Density-matrix bounds for cyanogen (NCCN) as the C1–C2 bond stretches, (6e, 6o)

The model geometry is linear, with these bond lengths in Å: C1–N1, C2–N2 1.15; C1–C2 1.38. From there C1–C2 is set to r = 1.2, 1.38, 1.7, 2, 2.3, 2.8 and 3.5 Å, the pieces moving rigidly. At each point H is the Coulomb Hamiltonian of 6 electrons in the 6 natural orbitals of a ¹Ag CASSCF/cc-pVDZ solution, with 10 inner orbitals (4 ag, 4 b₁u, 1 b₂u, 1 b₃u) kept full. This finite model is defined by its integrals in double precision, and its lower bounds say nothing about the continuum.

Orbitals at 1.38 Å (D2h labels; main atomic weights):
1 (ag): σ(C1–C2); C 2p 62%, C 2s 36%
2 (b₂g), 3 (b₃g): π(C–N); N 2p 62%, C 2p 37%
4 (b₂g), 5 (b₃g): π*(C–N, C–C); C 2p 62%, N 2p 37%
6 (b₁u): σ*(C1–C2); C 2s 60%, C 2p 37%

E(r) is H's lowest singlet eigenvalue, in millihartree (mEh) from −184.605 hartree. The correlation energy will mean its depth below the restricted Hartree–Fock solution of H that is reached from Φ, the closed-shell determinant of these orbitals with most weight in that state. How do the lower bounds hold up along this path, and do MP2 or coupled cluster fall below them?

Energy bounds are rounded outwards (lower ones down, upper ones up), and MP2, CCSD and CCSD(T) energies towards E. The bounds' gaps, and the percentages that follow, come from the printed numbers.

⟨H⟩ is linear in the one- and two-electron density matrices (the moments), so its minimum under conditions that every state obeys is a lower bound, here certified in interval arithmetic. The minimizing moments are called the optimum. With annihilators a, occupations n = a†a and their total N, ⟨B†B⟩ ≥ 0 for any linear combination B of monomials aa (D), a†a† (Q) or a†a (G). For aaa (T1) or a†aa (T2), the three-electron terms cancel in ⟨B†B + BB†⟩ ≥ 0. The moments are spin-invariant, and obey the sum rules ⟨X(N − 6)⟩ = ⟨XS_z⟩ = 0 for X = 1 or a†a.

Full CI gives the trial state Ψ (¹Ag), which is numerically exact, so the gaps below are the lower bounds' own slack.
r | natural occupations | weight of Φ | correlation energy | E ≤
1.2 Å | 2.00 1.99 1.99 0.01 0.01 0.00 | 0.99 | 26.0 | 24.331
1.38 Å | 1.99 1.99 1.99 0.01 0.01 0.01 | 0.98 | 32.0 | −31.741
1.7 Å | 1.98 1.98 1.97 0.03 0.02 0.02 | 0.97 | 44.0 | 7.188
2 Å | 1.98 1.98 1.92 0.08 0.02 0.02 | 0.94 | 59.7 | 74.827
2.3 Å | 1.98 1.98 1.81 0.19 0.02 0.02 | 0.89 | 82.9 | 129.494
2.8 Å | 1.98 1.98 1.50 0.50 0.02 0.02 | 0.74 | 139 | 175.563
3.5 Å | 1.99 1.99 1.16 0.84 0.01 0.01 | 0.57 | 215 | 188.726

Lower bounds, with each gap as a share of the correlation energy:
r | DQ | DQG | DQG+T1 | DQG+T1+T2
1.2 Å | −25.2 (191%) | 24.031 (1.2%) | 24.205 (0.48%) | 24.306 (0.096%)
1.38 Å | −92.4 (190%) | −32.129 (1.2%) | −31.906 (0.52%) | −31.776 (0.11%)
1.7 Å | −78.1 (194%) | 6.636 (1.3%) | 6.967 (0.50%) | 7.138 (0.11%)
2 Å | −28.4 (173%) | 74.171 (1.1%) | 74.577 (0.42%) | 74.771 (0.094%)
2.3 Å | 17.0 (136%) | 128.840 (0.79%) | 129.225 (0.32%) | 129.439 (0.066%)
2.8 Å | 55.2 (87%) | 175.082 (0.35%) | 175.320 (0.17%) | 175.516 (0.034%)
3.5 Å | 53.8 (63%) | 188.431 (0.14%) | 188.539 (0.087%) | 188.686 (0.019%)
mean seconds | 0.03 | 0.07 | 0.1 | 0.3

Next is the DQG optimum, uncertified. An eigenvalue is the least value of a condition's mean square over B with coefficients of norm 1 (– if above −10⁻⁵).
r | DQG gap | largest difference from Ψ's occupations | T1 eigenvalue | T2 eigenvalue | gap closed by T1
1.2 Å | 0.300 | 0.0004 | −0.00086 | −0.0013 | 58%
1.38 Å | 0.388 | 0.0004 | −0.0010 | −0.0015 | 57%
1.7 Å | 0.552 | 0.0005 | −0.0013 | −0.0018 | 60%
2 Å | 0.656 | 0.0006 | −0.0017 | −0.0021 | 62%
2.3 Å | 0.654 | 0.0007 | −0.0019 | −0.0022 | 59%
2.8 Å | 0.481 | 0.0022 | −0.0017 | −0.0021 | 49%
3.5 Å | 0.295 | 0.0008 | −0.0026 | −0.0030 | 37%

At 1.38 Å, Ψ has the leading weights |222000⟩ 0.982, |211110⟩ 0.0064, |022002⟩ 0.0047 (digits are occupations of that point's natural orbitals, in order). The DQG optimum violates T1, for example on orbitals 2, 3 [π(C–N)] and 4, 5 [π*(C–N, C–C)]. Take B₁ = a₄↑a₃↓a₃↑ and B₂ = a₅↓a₃↑a₂↑ (braces are anticommutators).
rounded mean of | Ψ | DQG
{B₁†, B₁} = n₃↑n₃↓n₄↑ + (1−n₃↑)(1−n₃↓)(1−n₄↑) = 1 − n₃↑ − n₃↓ − n₄↑ + n₃↑n₃↓ + n₃↑n₄↑ + n₃↓n₄↑ | 0.0067 | 0.0063
{B₂†, B₂} = n₂↑n₃↑n₅↓ + (1−n₂↑)(1−n₃↑)(1−n₅↓) | 0.0026 | 0.0020
{B₁†, B₂} = −[n₃↑ + (1−n₃↑)]a†₃↓a†₄↑a₅↓a₂↑ = −a†₃↓a†₄↑a₅↓a₂↑ | 0.0041 | 0.0044
In the last column the cross term's size exceeds the Cauchy–Schwarz limit √(0.0063×0.0020) = 0.0035. For B = B₁ − 2B₂, ⟨B†B + BB†⟩ = 0.0063 + 4×0.0020 − 4×0.0044 = −0.0033, against 0.0007 in Ψ. Alone, this 2×2 block gives E ≥ −32.029, closing 26% of the gap.

That optimum also violates T2, for example on orbitals 1 [σ(C1–C2)], 3 [π(C–N)] and 6 [σ*(C1–C2)]. For B = a†₃↓a₆↑a₁↑, {B†, B} = n₁↑(1−n₃↓)n₆↑ + (1−n₁↑)n₃↓(1−n₆↑) = n₃↓ − n₁↑n₃↓ + n₁↑n₆↑ − n₃↓n₆↑ has the mean 0.0001 in Ψ, but −0.0006 in that optimum. Alone, this inequality gives E ≥ −32.086, closing 11% of the gap.

At 2 Å, where the DQG gap is largest in mEh, Ψ has the leading weights |222000⟩ 0.943, |220200⟩ 0.041, |112011⟩ 0.0072. The DQG optimum violates T1, for example on orbitals 1, 2 [π(C–N)] and 5, 6 [π*(C–N, C–C)]. Take B₁ = a₅↑a₂↓a₂↑ and B₂ = a₆↓a₂↑a₁↑.
rounded mean of | Ψ | DQG
{B₁†, B₁} = n₂↑n₂↓n₅↑ + (1−n₂↑)(1−n₂↓)(1−n₅↑) = 1 − n₂↑ − n₂↓ − n₅↑ + n₂↑n₂↓ + n₂↑n₅↑ + n₂↓n₅↑ | 0.0081 | 0.0075
{B₂†, B₂} = n₁↑n₂↑n₆↓ + (1−n₁↑)(1−n₂↑)(1−n₆↓) | 0.0030 | 0.0018
{B₁†, B₂} = −[n₂↑ + (1−n₂↑)]a†₂↓a†₅↑a₆↓a₁↑ = −a†₂↓a†₅↑a₆↓a₁↑ | −0.0048 | −0.0050
In the last column the cross term's size exceeds the Cauchy–Schwarz limit √(0.0075×0.0018) = 0.0037. For B = B₁ + 2B₂, ⟨B†B + BB†⟩ = 0.0075 + 4×0.0018 − 4×0.0050 = −0.0053, against 0.0009 in Ψ. Alone, this 2×2 block gives E ≥ 74.267, closing 15% of the gap.

That optimum also violates T2, for example on orbitals 1, 2 [π(C–N)] and 5, 6 [π*(C–N, C–C)]. Take B₁ = a†₆↓a₅↓a₂↑ and B₂ = a†₆↓a₆↑a₁↓.
rounded mean of | Ψ | DQG
{B₁†, B₁} = n₂↑n₅↓(1−n₆↓) + (1−n₂↑)(1−n₅↓)n₆↓ = n₆↓ + n₂↑n₅↓ − n₂↑n₆↓ − n₅↓n₆↓ | 0.0081 | 0.0070
{B₂†, B₂} = n₁↓n₆↑(1−n₆↓) + (1−n₁↓)(1−n₆↑)n₆↓ | 0.0031 | 0.0022
{B₁†, B₂} = [(1−n₆↓) + n₆↓]a†₂↑a†₅↓a₆↑a₁↓ = a†₂↑a†₅↓a₆↑a₁↓ | 0.0048 | 0.0050
In the last column the cross term's size exceeds the Cauchy–Schwarz limit √(0.0070×0.0022) = 0.0039. For B = B₁ − 2B₂, ⟨B†B + BB†⟩ = 0.0070 + 4×0.0022 − 4×0.0050 = −0.0042, against 0.0013 in Ψ. Alone, this 2×2 block gives E ≥ 74.232, closing 9.3% of the gap.

At 3.5 Å, Ψ has the leading weights |222000⟩ 0.573, |220200⟩ 0.412, |112011⟩ 0.0041. The DQG optimum violates T1, for example on orbitals 1 [π(C–N)], 3 [σ(C1–C2)], 4 [σ*(C1–C2)] and 5 [π*(C–N, C–C)]. Take B₁ = a₅↓a₃↑a₁↑ and B₂ = a₄↓a₄↑a₃↑.
rounded mean of | Ψ | DQG
{B₁†, B₁} = n₁↑n₃↑n₅↓ + (1−n₁↑)(1−n₃↑)(1−n₅↓) = 1 − n₁↑ − n₃↑ − n₅↓ + n₁↑n₃↑ + n₁↑n₅↓ + n₃↑n₅↓ | 0.0035 | 0.0033
{B₂†, B₂} = n₃↑n₄↑n₄↓ + (1−n₃↑)(1−n₄↑)(1−n₄↓) | 0.0001 | 0.0002
{B₁†, B₂} = −[n₃↑ + (1−n₃↑)]a†₁↑a†₅↓a₄↓a₄↑ = −a†₁↑a†₅↓a₄↓a₄↑ | 0.0000 | −0.0023
In the last column the cross term's size exceeds the Cauchy–Schwarz limit √(0.0033×0.0002) = 0.0008. For B = B₁ + 2B₂, ⟨B†B + BB†⟩ = 0.0033 + 4×0.0002 − 4×0.0023 = −0.0051, against 0.0039 in Ψ. Alone, this 2×2 block, the better of two tried, gives E ≥ 188.435, closing 1.4% of the gap.

MP2, CCSD (iterated from the CISD amplitudes) and CCSD(T) are floating-point values for the same H, on the restricted Hartree–Fock solution that Φ relaxes to.
r | HOMO–LUMO gap (hartree) | MP2 | CCSD | CCSD(T)
1.2 Å | 0.97 | 29.4 | 24.409 | 24.353
1.38 Å | 0.92 | −24.8 | −31.655 | −31.714
1.7 Å | 0.80 | 19.1 | 7.271 | 7.220
2 Å | 0.59 | 95.0 | 74.910 | 74.861
2.3 Å | 0.47 | 163.0 | 129.579 | 129.527
2.8 Å | 0.36 | 239.3 | 175.634 | 175.585
3.5 Å | 0.23 | 269.2 | 188.764 | 188.744
All the values shown lie above the upper bounds, and so above E.

One point's lower bound and another's upper bound enclose E(3.5 Å) − E(1.38 Å), which the trial energies put at 220.467.
conditions | at least | at most | width over that
DQG | 188.431 − (−31.741) = 220.172 | 188.726 − (−32.129) = 220.855 | 0.31%
DQG+T1 | 188.539 − (−31.741) = 220.28 | 188.726 − (−31.906) = 220.632 | 0.16%
DQG+T1+T2 | 188.686 − (−31.741) = 220.427 | 188.726 − (−31.776) = 220.502 | 0.034%
DQG proves that 1.38 Å is the lowest of these points in this orbital space, whereas DQ cannot rule out 1.7 Å.